The best shape of cluster for the Hubbard model on the square lattice at n = 1

Spin-½ electrons move on an infinite two-dimensional lattice. The bond vectors, in the lattice basis, are (1,0), (0,1). Each site has four bonds.

  H = −Σ_bonds t T_ij + Σ_sites (U/2) q_i²,

with T_ij = Σ_σ (c†_iσ c_jσ + h.c.) and q_i = n_i − 1. Here t = 1 and U = 16. There is n = 1 electron per site, and e is the ground-state energy per site.

Which of these clusters of seven sites gives the highest lower bound on e? Sites are named by position, so 10 is the site at (1,0).
  (a) 01 02 03 10 11 13 21
  (b) 01 02 03 10 11 21 22
  (c) 02 10 11 12 13 22 32
  (d) 01 02 10 11 21 22 31
  (e) 01 02 03 11 12 20 21
  (f) 00 01 02 10 11 21 22
  (g) 00 01 02 10 11 12 20
  (h) 01 02 10 11 12 20 21
  (i) 00 01 02 10 11 12 21

Bounds are rounded outwards (lower ones down, upper ones up). Gaps come from the printed numbers.

Averaging a ground state over the lattice's symmetries keeps its energy and gives equivalent terms equal means. So if a cluster operator h has the same total coefficient, for each type of term, as one cell of H, then e = ⟨h⟩, which is at least the lowest level λ of h over all sectors of particle number and Sᶻ. Particle–hole symmetry makes a chemical potential unnecessary. A cluster's means refer to the lowest state of h, or to a mixture if there are several. A cell has two bonds, so with the sites numbered as listed, equal weights are:
cluster | bonds | shape | weight of a bond | of a site
(a) | 12 15 23 36 45 57 | tree | 1/3 | 1/7
(b) | 12 15 23 45 56 67 | tree | 1/3 | 1/7
(c) | 14 23 34 45 46 67 | tree | 1/3 | 1/7
(d) | 12 14 34 45 56 57 | tree | 1/3 | 1/7
(e) | 12 14 23 25 45 47 67 | 4-ring, three dangling sites | 2/7 | 1/7
(f) | 12 14 23 25 45 56 67 | 4-ring, three dangling sites | 2/7 | 1/7
(g) | 12 14 23 25 36 45 47 56 | two 4-rings, one dangling site | 1/4 | 1/7
(h) | 12 14 25 34 36 45 47 67 | two 4-rings | 1/4 | 1/7
(i) | 12 14 23 25 36 45 56 57 | two 4-rings, one dangling site | 1/4 | 1/7

Upper bounds come from trial states. Uncorrelated sites, filled at random so as to minimize just the on-site terms, have energy 0. A Hartree–Fock state in a doubled cell (local spins up to 0.49, hardly any net spin) gives e ≤ −0.2452. Separate strips holding 7/8 of the bonds, in matrix-product states of bond dimension 120, give e ≤ −0.2527. A gap is the distance from a lower bound to −0.2527, relative to the energy 0.2527 gained over the uncorrelated sites.

N lists the particle numbers in one optimal mixture, with uncertified probabilities.
cluster | equal weights | optimized weights | gap | N | seconds
(a) | −0.7623 | −0.5318 | 110% | 6 (0.02), 7 (0.96), 8 (0.02) | 3
(b) | −0.7724 | −0.5192 | 105% | 7 | 3
(c) | −0.7571 | −0.3995 | 58% | 6 (0.035), 7 (0.930), 8 (0.035) | 1
(d) | −0.7595 | −0.4822 | 91% | 6 (0.014), 7 (0.972), 8 (0.014) | 2
(e) | −0.6311 | −0.4679 | 85% | 6 (0.01), 7 (0.98), 8 (0.01) | 2
(f) | −0.6351 | −0.4626 | 83% | 6 (0.012), 7 (0.975), 8 (0.013) | 2
(g) | −0.5404 | −0.4370 | 73% | 6 (0.005), 7 (0.990), 8 (0.005) | 2
(h) | −0.5407 | −0.3828 | 51% | 6 (0.016), 7 (0.968), 8 (0.016) | 0.9
(i) | −0.5375 | −0.3778 | 50% | 7 | 0.9

Cluster (i) is best either way. Reweighting helps (c) most, by 0.3576.

The weights of (a) round to
  h = −0.12 T_12 − 0.7 T_15 − 0.03 T_23 − 1.15(T_45 + T_57)/2 + 1.13 q_1² + 0.16 q_2² + 0.51(q_4² + q_7²)/2 + 6.2 q_5².
With 0, 1, 2, … electrons the lowest levels are about 8.00, 1.60, 0.24, −0.14, −0.35, −0.528, −0.533, −0.533, −0.533, −0.528, −0.35, −0.14, 0.24, 1.60, 8.00. The proved minimum gives e ≥ −0.5327. A separate certificate, not shown, has less rounded coefficients, and its own minimum over all particle numbers gives −0.5318.

The weights of (h) round to
  h = −0.17(T_12 + T_25 + T_36 + T_67)/4 − 1.83(T_14 + T_34 + T_45 + T_47)/4 + 1.72(q_1² + q_3² + q_5² + q_7²)/4 − 0.01(q_2² + q_6²)/2 + 6.29 q_4².
The levels are about 8.00, 1.57, 0.79, 0.39, −0.01, −0.372, −0.381, −0.383, −0.381, −0.372, −0.01, 0.39, 0.79, 1.57, 8.00. The proved minimum gives e ≥ −0.3828.

For (i), h is the sum over rows of the coefficient times the average of the operators.
operators | equal share | mean at equal shares (uncertified) | optimized coefficient, rounded
T_ij, total −2:
  T_12, T_23 | 1/4 | 0.50 | −0.16
  T_14, T_36 | 1/4 | 0.60 | −0.08
  T_25 | 1/8 | 0.38 | −0.52
  T_45, T_56 | 1/4 | 0.44 | −0.86
  T_57 | 1/8 | 0.56 | −0.38
q_i², total 8:
  q_1², q_3² | 2/7 | 0.06 | 0.05
  q_2² | 1/7 | 0.07 | 1.09
  q_4², q_6² | 2/7 | 0.05 | 0.8
  q_5² | 1/7 | 0.09 | 5.92
  q_7² | 1/7 | 0.03 | 0.14
The levels are about 8.00, 1.94, 0.70, 0.22, −0.15, −0.30, −0.347, −0.378, −0.347, −0.30, −0.15, 0.22, 0.70, 1.94, 8.00. The proved minimum gives e ≥ −0.3779. A separate certificate with less rounded coefficients gives −0.3778. Equal weights let ⟨T_14⟩ exceed ⟨T_25⟩ by 0.22, and the optimum brings both to about 0.39.

The gap 0.1251 of (i) splits among the terms of H by the difference of their uncertified means:
term | coefficient per site | mean in the bound | in the best trial state | part of the gap
T_ij | −2 | 0.3927 | 0.2444 | 0.297
q_i² | 8 | 0.0510 | 0.0295 | −0.172

Two shapes can share H, each adding its own λ. Pairing (i) with (a), (b), (c), (d), (e), (f), (g) or (h) gains nothing at this precision.

Result: −0.3778 ≤ e ≤ −0.2527, a gap of 50%. The lower bound comes from the separate certificate for cluster (i). The best mean-field energy found, −0.2452, is too high by 0.0075 to 0.1326.

With U tripled, the optimized bounds become (a) −0.1617, (b) −0.1596, (c) −0.1158, (d) −0.1528, (e) −0.1529, (f) −0.1517, (g) −0.1470, (h) −0.1144 and (i) −0.1137, so the lead is unchanged.